The ⁵Q terms of g⁶ with Coulomb repulsion on a sphere: a test of Hund's first rule by pair counting

Six electrons occupy the 18 states of one l = 4 shell, without spin–orbit coupling. With n_λ the number of pairs of orbital angular momentum λ,
H = 100 n₀ + 17 n₁ + 20 n₂ − 7 n₃ − n₄ − 17 n₅ − 6 n₆ − 18 n₇ + 20 n₈,
scaled and rounded from Coulomb repulsion on a sphere's surface, less its monopole part. Bound E, the lowest of the two ⁵Q terms, and compare it with the term that Hund's rules pick.

Bounds are rounded outwards (lower ones down, upper ones up), the certificate's collected terms down, and the distance to Hund's term up. Gaps and percentages come from the printed numbers.

Hund's term ⁷M occurs once and contains the determinant with m = 4, 3, 2, 1, 0, −1 up. That has n₁ = 1, n₃ = 7/3, n₅ = 170/39 and n₇ = 95/13, so E(⁷M) ≈ −204.97.

Minimizing ⟨H⟩ over mean n_λ ≥ 0, under conditions that every state obeys, bounds E from below. Of the 15 pairs, spin 2 makes Y = n₁ + n₃ + n₅ + n₇ = S(S + 1)/2 + 3·6·4/8 = 12 triplets. L = 12 fixes X = 2 n₁ + 6 n₂ + 12 n₃ + 20 n₄ + 30 n₅ + 42 n₆ + 56 n₇ + 72 n₈ at 156 + 6·4·20 = 636. So E ≥ −227.8, at n₅ = 81/13, n₆ = 3 and n₇ = 75/13. The squares of the charge and spin multipoles of rank k ≤ 8 can't be negative: G_k = 6 + 2 Σ R_k n_λ ≥ 0 and G′_k = 18 + 2 (Σ_(λ odd) − 3 Σ_(λ even)) R_k n_λ ≥ 0, with the 6j symbol R_k = 9(−1)^λ{4 4 λ; 4 4 k}. With v particles unpaired (the seniority), the quasi-spin Casimir gives n₀ = (6 − v)(14 − v)/36. Only v = 6 occurs here, so n₀ = 0.

Each step imposes the violated condition that raises the bound most. Bounds come from the unrounded minima.
1. G₂ = 6 + (1540 n₀ + 1309 n₁ + 883 n₂ + 334 n₃ − 230 n₄ − 665 n₅ − 791 n₆ − 392 n₇ + 784 n₈)/770 is −5.4 there. Imposing G₂ ≥ 0 gives E ≥ −201.4, at n₃ = 3/2, n₄ = 3, n₅ = 15/13 and n₇ = 243/26.
2. G₄ = 6 + (2002 n₀ + 1001 n₁ − 299 n₂ − 949 n₃ − 467 n₄ + 581 n₅ + 721 n₆ − 784 n₇ + 196 n₈)/1001 is −3.47 there. Imposing G₄ ≥ 0 gives E ≥ −189.5, at n₁ = 19/50, n₃ ≈ 2.77, n₅ ≈ 0.746, n₆ = 3 and n₇ ≈ 8.10.
3. G₃ = 6 − (770 n₀ + 539 n₁ + 167 n₂ − 191 n₃ − 365 n₄ − 245 n₅ + 119 n₆ + 392 n₇ − 196 n₈)/385 is −1.9 there. Imposing G₃ ≥ 0 gives E ≥ −188.8, at n₁ = 1/25, n₃ ≈ 3.06, n₅ ≈ 1.36, n₆ = 133/50, n₇ ≈ 7.54 and n₈ = 17/50.
Now all 16 hold. For a certificate, subtract the conditions with rounded multipliers, collect terms, and give all 15 pairs the lowest coefficient:
H ≥ H − 13.2 G₂ − 4.273 G₄ − 0.3902 G₃ + 12.57 (Y − 12) − 0.03038 (X − 636)
≥ −238.698 + 65.834 n₀ + 3.342 n₁ + 6.126 n₂ + 3.337 n₃ + 3.958 n₄ + 3.330 n₅ + 3.326 n₆ + 3.332 n₇ + 3.337 n₈
≥ −238.698 + 15·3.326 ≥ −188.9. The unrounded certificate, which isn't printed, proves the stronger −188.8.

The best ⁵Q vector in 4 determinants, with n_λ ≈ 0, 0.40, 0.26, 1.56, 0.34, 3.88, 0.87, 6.16, 1.53, gives E ≤ −150.8. Its excess of 38.1 over −188.9 comes from the certificate's terms (multiplier times value in the unrounded state), led by 13.2·1.72 for G₂ (60%), 4.273·3.04 for G₄ (34%) and 0.3902·3.13 for G₃ (3%). The linear program (3 ms) leaves a gap of 70% of 54.2, that vector's distance to ⁷M. For O cubic in the fermion operators, O†O + OO† ≥ 0 has no three-body part. These T1 and T2 conditions (0.1 s) raise the bound to −171.5 (gap 38%).
So 33.4 ≤ E − E(⁷M) ≤ 54.2, with the lower bound from the run with T1 and T2, whose own certificate isn't printed. The ⁵Q terms obey Hund's first rule, as is proved from step 1 on.

Lower and upper bounds on the lowest term of each of these types, measured from ⁷M:
term | how many | linear program | + T1, T2 | at most
⁵I | 10 | 17.3 | 33.5 | 52.3
⁵K | 8 | 16.8 | 31.8 | 47.3
⁵L | 8 | 16.3 | 30.2 | 49.1
⁵M | 5 | 15.8 | 29.8 | 52.6
⁵N | 5 | 15.2 | 30.9 | 46.5
⁵O | 3 | 15.4 | 32.1 | 49.1
⁵Q | 2 | 16.1 | 33.4 | 54.2
⁵R | 1 | 17.0 | 34.9 | 52.4
⁵T | 1 | 18.1 | 36.6 | 49.4